Borromean windows of AABB and its parts, in soft-core wells

Particles move in the three-dimensional continuum at zero total momentum, with H = Σkᵢpᵢ² + gΣxᵢⱼ v(rᵢⱼ), p = −i∇ and v(r) = 6 exp(−(r/0.4)²) − exp(−r²). Here k = ħ²/2m is 1 for A and 1 for B, and x is 0.8 for AA, 1 for AB and 0 for BB. Like particles are bosons. For AAB, ABB and AABB, numbered as written, bound the critical g above which H has negative spectrum. Which can be bound while none of their parts is?

Bounds are rounded outwards (lower ones down, upper ones up), which can only narrow a proved window. The table's ratios come from the printed bounds, and are also rounded outwards.

Counting nodes at zero energy shows that p² + gv first binds at g₀ ∈ [4.928, 4.9281]. So a pair binds at g₀(kᵢ + kⱼ)/x, which is in [12.320, 12.321] for AA and [9.856, 9.857] for AB.
If the kinetic energy T is at least Σaᵢⱼpᵢⱼ², with each pᵢⱼ conjugate to rᵢⱼ, then H ≥ 0 for g ≤ g₀ min(a/x). The naive shares (kᵢ + kⱼ)/(number of bodies − 1) drop each pair's overall motion, and Hall and Post's (kᵢ + kⱼ)(mᵢ + mⱼ)/Σm do not. Better still, take a simplex with squared edges Dᵢⱼ, put (Dⱼₗ − Dᵢₗ)/2Dᵢⱼ of each spectator's pₗ into pᵢⱼ, match T whenever pᵢ = −pⱼ and the rest vanish, and tune D until a is nearly proportional to x. Shares and their equations are exact rationals, used unrounded, and decimals of a/x are rounded down. In the other direction, a trial state has negative energy above g = ⟨T⟩/⟨−Σxv⟩.

AAB. For AA and AB, the naive a/x = (5/4, 1) gives 4.928, and Hall and Post's (5/3, 4/3) gives 6.570. Edges D₁₂ = 23 and D₁₃ = 21 give p₁₂ = (p₁ − p₂)/2 and p₁₃ = (p₁ − p₃)/2 − (1/21)p₂. Matching needs
a₁₂ + 0.5998 a₁₃ ≈ 2
(1/4) a₁₂ + 1.2046 a₁₃ ≈ 2
so T ≈ 1.147 p₁₂² + 1.422 (p₁₃² + p₂₃²). Now a/x ≥ (1.433, 1.422), and nothing binds up to 7.007.

ABB. For AB, the naive a/x = 1 gives 4.928, and Hall and Post's 4/3 gives 6.570. Edges D₁₂ = 26 and D₂₃ = 38 give p₁₂ = (p₁ − p₂)/2 + (3/13)p₃ and p₂₃ = (p₂ − p₃)/2. Matching needs
(725/676) a₁₂ + (1/4) a₂₃ = 2
(361/338) a₁₂ + a₂₃ = 2
so T = (676/363) (p₁₂² + p₁₃²) + (4/363) p₂₃². Now a/x ≥ 1.862, and nothing binds up to 9.175.

AABB. For AA and AB, the naive a/x = (5/6, 2/3) gives 3.285, and Hall and Post's (5/4, 1) gives 4.928. Edges D₁₂ = 43, D₁₃ = 47 and D₃₄ = 60 give p₁₂ = (p₁ − p₂)/2, p₁₃ = (p₁ − p₃)/2 + (2/47)p₂ + (13/94)p₄ and p₃₄ = (p₃ − p₄)/2. Matching needs
a₁₂ + 0.8370 a₁₃ ≈ 2
(1/4) a₁₂ + 1.4344 a₁₃ + (1/4) a₃₄ ≈ 2
1.6297 a₁₃ + a₃₄ ≈ 2
so T ≈ 0.9763 p₁₂² + 1.223 (p₁₃² + p₁₄² + p₂₃² + p₂₄²) + 0.006920 p₃₄². Now a/x ≥ (1.220, 1.222), and nothing binds up to 6.012.

Sums of correlated Gaussians (their number and time in brackets) give upper bounds. The last column is the critical g relative to the g at which one of the cluster's pairs first binds, so it is at most 1.
cluster | critical g ≥ | ≤, small basis | ≤, large basis | ratio
AAB | 7.007 | 8.718 (8, 0.1 s) | 8.518 (32, 0.8 s) | [0.710, 0.865]
ABB | 9.175 | 9.940 (8, 0.09 s) | 9.793 (32, 0.7 s) | [0.930, 0.994]
AABB | 6.012 | 7.747 (10, 0.3 s) | 7.670 (48, 8.4 s) | [0.609, 0.779]
AAB is bound with no bound part for 8.518 < g ≤ 9.856. ABB is bound with no bound part for 9.793 < g ≤ 9.856. AABB has negative spectrum before any pair does, but AAB is only excluded up to 7.007, so which of them binds first is undecided.